Free energy of a sixteen-vertex model on the square lattice

Each edge of the infinite square lattice is empty (0) or carries a bond (1). A vertex has Boltzmann weight 1 with no bond or one bond; 3 with two bonds at a right angle or four bonds; 2 with three bonds; and is otherwise forbidden. Bound κ = lim Z^(1/N), where Z sums these weights on a rectangle of N vertices, with the outgoing edges free. The free energy per vertex is −kT ln κ.

Bounds are rounded outwards (lower ones down, upper ones up), and the gaps between them come from the printed numbers.

Let λₙ and μₙ be the growth factors of Z per row on an open strip and on a cylinder, with rows of n vertices. Building Z column by column instead uses a matrix S that is symmetric, because the weights are mirror symmetric. Rayleigh's principle for S, with half of a strip as trial vector, gives κ^(n−m) ≥ λₙ/λₘ for even m < n, and tr Sⁿ gives κⁿ ≤ μₙ for even n (Calkin–Wilf).

Each growth factor is the top eigenvalue of a transfer matrix T, in which a row stands for the n edges that lead to the next. Rows equivalent under spatial symmetry form one class. Entry (i, j) sums the weights of all rows of class j that can follow one of class i. Rows that are forbidden, or that nothing can follow, are left out.

With no vertices a row is one free edge, so λ₀ = 2.
Strip of 1, on 0, 1: T = [3 9; 9 7], so λ₁ = 5 + √85 ≈ 14.220.
Strip of 2, on 00, 01, 11: T = [5 26 41; 13 50 33; 41 66 29] has the characteristic factor x³ − 84x² − 2352x + 27136, so λ₂ ≈ 104.09.
Cylinder of 2, joined both ways round, on 00, 01, 11: T = [3 14 23; 7 27 18; 23 36 17] has the characteristic factor x³ − 47x² − 684x + 4924, so μ₂ ≈ 57.419.
Strip of 3, on 000, 001, 010, 011, 101, 111: T = [8 44 18 120 56 186; 22 72 60 236 38 148; 18 120 11 86 186 155; 60 236 43 194 148 135; 56 76 186 296 24 114; 186 296 155 270 114 115] maps (8, 10, 10, 13, 12, 17) to (6078, 7536, 7439, 9863, 9142, 12831), so 7439/10 ≤ λ₃ ≤ 9142/12. Numerically, λ₃ ≈ 755.98.
Cylinder of 3, on 000, 001, 011, 111: T = [4 30 84 90; 10 63 132 75; 28 132 166 66; 90 225 198 63] maps (24, 30, 39, 53) to (9042, 11253, 14604, 19971), so 14604/39 ≤ μ₃ ≤ 19971/53. Numerically, μ₃ ≈ 375.37.
Strip of 4, on 0000, 0001, 0010, 0011, 0101, 0110, 0111, 1001, 1011, 1111: T = [13 70 62 202 154 89 542 97 518 845; 35 122 178 342 310 271 1058 71 394 675; 31 178 109 347 317 66 426 259 1027 696; 101 342 347 913 395 234 898 217 841 608; 77 310 317 395 873 192 842 177 791 538; 89 542 132 468 384 53 362 845 1392 629; 271 1058 426 898 842 181 782 675 1146 537; 97 142 518 434 354 845 1350 53 302 545; 259 394 1027 841 791 696 1146 151 653 474; 845 1350 1392 1216 1076 629 1074 545 948 461] maps (16, 20, 20, 26, 24, 26, 34, 25, 32, 44) to (88719, 109993, 109029, 144319, 132023, 143319, 186041, 137371, 176001, 242915), so 109029/20 ≤ λ₄ ≤ 144319/26. Numerically, λ₄ ≈ 5502.0.
Cylinder of 4, on 0000, 0001, 0011, 0101, 0111, 1111: T = [7 68 204 70 532 431; 17 148 344 152 732 351; 51 344 702 182 884 317; 35 304 364 439 814 268; 133 732 884 407 966 270; 431 1404 1268 536 1080 257] maps (5, 6, 8, 7, 10, 14) to (13919, 17023, 22487, 19876, 28418, 38873), so 38873/14 ≤ μ₄ ≤ 28418/10. Numerically, μ₄ ≈ 2821.4.

Each eigenvalue lies between a Rayleigh quotient and the largest ratio (Tv)ᵢ/vᵢ of a positive vector (Collatz–Wielandt), and what follows uses those enclosures unrounded, or the exact values. The table skips some odd n, takes the best m, and gives the least gap so far in ln κ over the estimated entropy, Δ ≈ 1.15 per vertex.
n | m | κ ≥ | κ ≤ | gap/Δ | time
1 | 0 | 7.1097 | – | – | <0.01 s
2 | 0 | 7.2142 | 7.5776 | 4.3% | <0.01 s
3 | 2 | 7.2626 | – | 3.7% | <0.01 s
4 | 2 | 7.2703 | 7.2882 | 0.21% | <0.01 s
5 | 4 | 7.2738 | – | 0.17% | <0.01 s
6 | 4 | 7.2744 | 7.2756 | 0.014% | <0.01 s
8 | 6 | 7.274725 | 7.274803 | 0.00093% | <0.01 s
10 | 8 | 7.2747462 | 7.2747521 | 7.1×10⁻⁵% | <0.01 s
12 | 10 | 7.27474778 | 7.27474824 | 5.5×10⁻⁶% | 0.04 s
14 | 12 | 7.274747898 | 7.274747934 | 4.3×10⁻⁷% | 0.2 s

Parity matters here: λ₂/λ₁ = 7.320 exceeds κ and μ₃^(1/3) = 7.214 is below κ. The trial vector may also weight the states 0, 1 along each side of the strip: (3, 4) lifts √(λ₂/λ₀) from 7.2142 to 7.2735, and (3, 4) lifts √(λ₄/λ₂) from 7.270315 to 7.274724.

Altogether 1.9844091592 ≤ ln κ ≤ 1.9844091643. With all weights raised to the powers 1 ∓ 0.0002, μ₁₄ gives κ ≤ 7.273532817 and κ ≤ 7.275963297. As ln κ is convex in that power, chords to κ ≥ 7.274747898 bound its slope, the mean log weight per vertex: 0.835205 ≤ ⟨ln w⟩ ≤ 0.835285. So the entropy has 1.149124 ≤ ln κ − ⟨ln w⟩ ≤ 1.149205.